Local energies for the five-state quantum Potts model on an open chain of four sites

The bonds ⟨ij⟩ are 1–2, 2–3, 3–4. Each site has one of five colours. A bond with equal colours has energy J, and each change of one site's colour has amplitude −h. Enclose the lowest eigenvalue E₀ for
  (a) J = −1; h = 2
  (b) J = −4 on 2–3 and −1 elsewhere; h = 2 on sites 1, 4 and 1 elsewhere

Bounds are rounded outwards (lower ones down, upper ones up). Percentages come from the rounded numbers as printed.

(a) No off-diagonal element is positive, so by Perron–Frobenius some ground state is nonnegative and has every symmetry. Up to the site permutation (1 4)(2 3), and renaming the colours, the amplitudes (with their weights) are ψ₁ on AAAA (5), ψ₂ on AAAB (40), ψ₃ on AABA (40), ψ₄ on AABB (20), ψ₅ on AABC (120), ψ₆ on ABAB (20), ψ₇ on ABAC (120), ψ₈ on ABBA (20), ψ₉ on ABBC (60), ψ₁₀ on ABCA (60), ψ₁₁ on ABCD (120). The weight w counts the configurations that share an amplitude. H is symmetric for the squared norm Σ wψ², and ⟨H⟩ = Σ wψ(Hψ)/Σ wψ². On the amplitudes, H acts as
  (Hψ)₁ = −3ψ₁ − 16ψ₂ − 16ψ₃
  (Hψ)₂ = −2ψ₁ − 8ψ₂ − 2ψ₄ − 6ψ₅ − 2ψ₆ − 6ψ₇ − 2ψ₈ − 6ψ₉
  (Hψ)₃ = −2ψ₁ − 7ψ₃ − 2ψ₄ − 6ψ₅ − 2ψ₆ − 6ψ₇ − 2ψ₈ − 6ψ₁₀
  (Hψ)₄ = −4ψ₂ − 4ψ₃ − 2ψ₄ − 24ψ₅
  (Hψ)₅ = −2ψ₂ − 2ψ₃ − 4ψ₄ − 9ψ₅ − 4ψ₇ − 2ψ₉ − 2ψ₁₀ − 8ψ₁₁
  (Hψ)₆ = −4ψ₂ − 4ψ₃ − 24ψ₇
  (Hψ)₇ = −2ψ₂ − 2ψ₃ − 4ψ₅ − 4ψ₆ − 8ψ₇ − 2ψ₉ − 2ψ₁₀ − 8ψ₁₁
  (Hψ)₈ = −4ψ₂ − 4ψ₃ − ψ₈ − 12ψ₉ − 12ψ₁₀
  (Hψ)₉ = −4ψ₂ − 4ψ₅ − 4ψ₇ − 4ψ₈ − 9ψ₉ − 8ψ₁₁
  (Hψ)₁₀ = −4ψ₃ − 4ψ₅ − 4ψ₇ − 4ψ₈ − 8ψ₁₀ − 8ψ₁₁
  (Hψ)₁₁ = −8ψ₅ − 8ψ₇ − 4ψ₉ − 4ψ₁₀ − 8ψ₁₁
The row sums are −35, −34, −33, −34, −33, −32, −32, −33, −33, −32, −32, so E₀ ≥ −35 (Gershgorin).

For any positive ψ, the lowest level is a weighted average of the entry-by-entry ratios Hψ/ψ, as the overlap of ψ with that nonnegative ground state shows. So the least ratio is a lower bound (Barta), while ⟨H⟩ is an upper bound. ψ = (20, 19, 18, 19, 18, 17, 17, 18, 18, 17, 17) gives Hψ = (−652, −618, −586, −618, −586, −556, −556, −586, −586, −556, −556), with ratios of about −32.6, −32.53, −32.56, −32.53, −32.56, −32.71, −32.71, −32.56, −32.56, −32.71, −32.71. The least gives E₀ ≥ −556/17 ≥ −32.7059, and ⟨H⟩ = (−65200 − 469680 − 421920 − 234840 − 1265760 − 189040 − 1134240 − 210960 − 632880 − 567120 − 1134240)/(2000 + 14440 + 12960 + 7220 + 38880 + 5780 + 34680 + 6480 + 19440 + 17340 + 34680) ≤ −32.6244.

ψ = (65, 61, 58, 61, 58, 55, 55, 58, 58, 55, 55) gives Hψ = (−2099, −1992, −1892, −1990, −1890, −1796, −1796, −1890, −1890, −1796, −1796), with ratios of about −32.29, −32.66, −32.62, −32.62, −32.59, −32.65, −32.65, −32.59, −32.59, −32.65, −32.65. The least gives E₀ ≥ −1992/61 ≥ −32.6558, and ⟨H⟩ = (−682175 − 4860480 − 4389440 − 2427800 − 13154400 − 1975600 − 11853600 − 2192400 − 6577200 − 5926800 − 11853600)/(21125 + 148840 + 134560 + 74420 + 403680 + 60500 + 363000 + 67280 + 201840 + 181500 + 363000) ≤ −32.6246.

Hence −32.6558 ≤ E₀ ≤ −32.6246, a gap of 0.11% of the trial energy's depth below the best unsymmetrized configuration (at −3). Numerically (uncertified) E₀ ≈ −32.6247, so the lower bound has over 99% of the slack.

(b) Now
  (Hψ)₁ = −6ψ₁ − 16ψ₂ − 8ψ₃
  (Hψ)₂ = −2ψ₁ − 11ψ₂ − ψ₄ − 3ψ₅ − ψ₆ − 3ψ₇ − 2ψ₈ − 6ψ₉
  (Hψ)₃ = −ψ₁ − 4ψ₃ − 2ψ₄ − 6ψ₅ − 2ψ₆ − 6ψ₇ − ψ₈ − 3ψ₁₀
  (Hψ)₄ = −2ψ₂ − 4ψ₃ − 2ψ₄ − 18ψ₅
  (Hψ)₅ = −ψ₂ − 2ψ₃ − 3ψ₄ − 7ψ₅ − 3ψ₇ − ψ₉ − 2ψ₁₀ − 6ψ₁₁
  (Hψ)₆ = −2ψ₂ − 4ψ₃ − 18ψ₇
  (Hψ)₇ = −ψ₂ − 2ψ₃ − 3ψ₅ − 3ψ₆ − 6ψ₇ − ψ₉ − 2ψ₁₀ − 6ψ₁₁
  (Hψ)₈ = −4ψ₂ − 2ψ₃ − 4ψ₈ − 12ψ₉ − 6ψ₁₀
  (Hψ)₉ = −4ψ₂ − 2ψ₅ − 2ψ₇ − 4ψ₈ − 12ψ₉ − 4ψ₁₁
  (Hψ)₁₀ = −2ψ₃ − 4ψ₅ − 4ψ₇ − 2ψ₈ − 4ψ₁₀ − 8ψ₁₁
  (Hψ)₁₁ = −6ψ₅ − 6ψ₇ − 2ψ₉ − 4ψ₁₀ − 6ψ₁₁
The row sums are −30, −29, −25, −26, −25, −24, −24, −28, −28, −24, −24, so E₀ ≥ −30.

ψ = (4, 3, 2, 2, 2, 2, 2, 3, 3, 2, 2) gives Hψ = (−88, −81, −53, −54, −52, −50, −50, −76, −76, −50, −50), with ratios of about −22, −27, −26.5, −27, −26, −25, −25, −25.33, −25.33, −25, −25. The least gives E₀ ≥ −27, and ⟨H⟩ = (−1760 − 9720 − 4240 − 2160 − 12480 − 2000 − 12000 − 4560 − 13680 − 6000 − 12000)/(80 + 360 + 160 + 80 + 480 + 80 + 480 + 180 + 540 + 240 + 480) = −2015/79 ≤ −25.5063.

ψ = (19, 17, 11, 12, 11, 10, 10, 16, 16, 10, 10) gives Hψ = (−474, −438, −279, −300, −278, −258, −258, −406, −406, −258, −258), with ratios of about −24.95, −25.76, −25.36, −25, −25.27, −25.8, −25.8, −25.375, −25.375, −25.8, −25.8. The least gives E₀ ≥ −129/5 = −25.8, and ⟨H⟩ = (−45030 − 297840 − 122760 − 72000 − 366960 − 51600 − 309600 − 129920 − 389760 − 154800 − 309600)/(1805 + 11560 + 4840 + 2880 + 14520 + 2000 + 12000 + 5120 + 15360 + 6000 + 12000) ≤ −25.5420.

Hence −25.8 ≤ E₀ ≤ −25.5420, a gap of 1.3% of the trial energy's depth below the best unsymmetrized configuration (at −6). Numerically E₀ ≈ −25.5459, so the lower bound has 98% of the slack.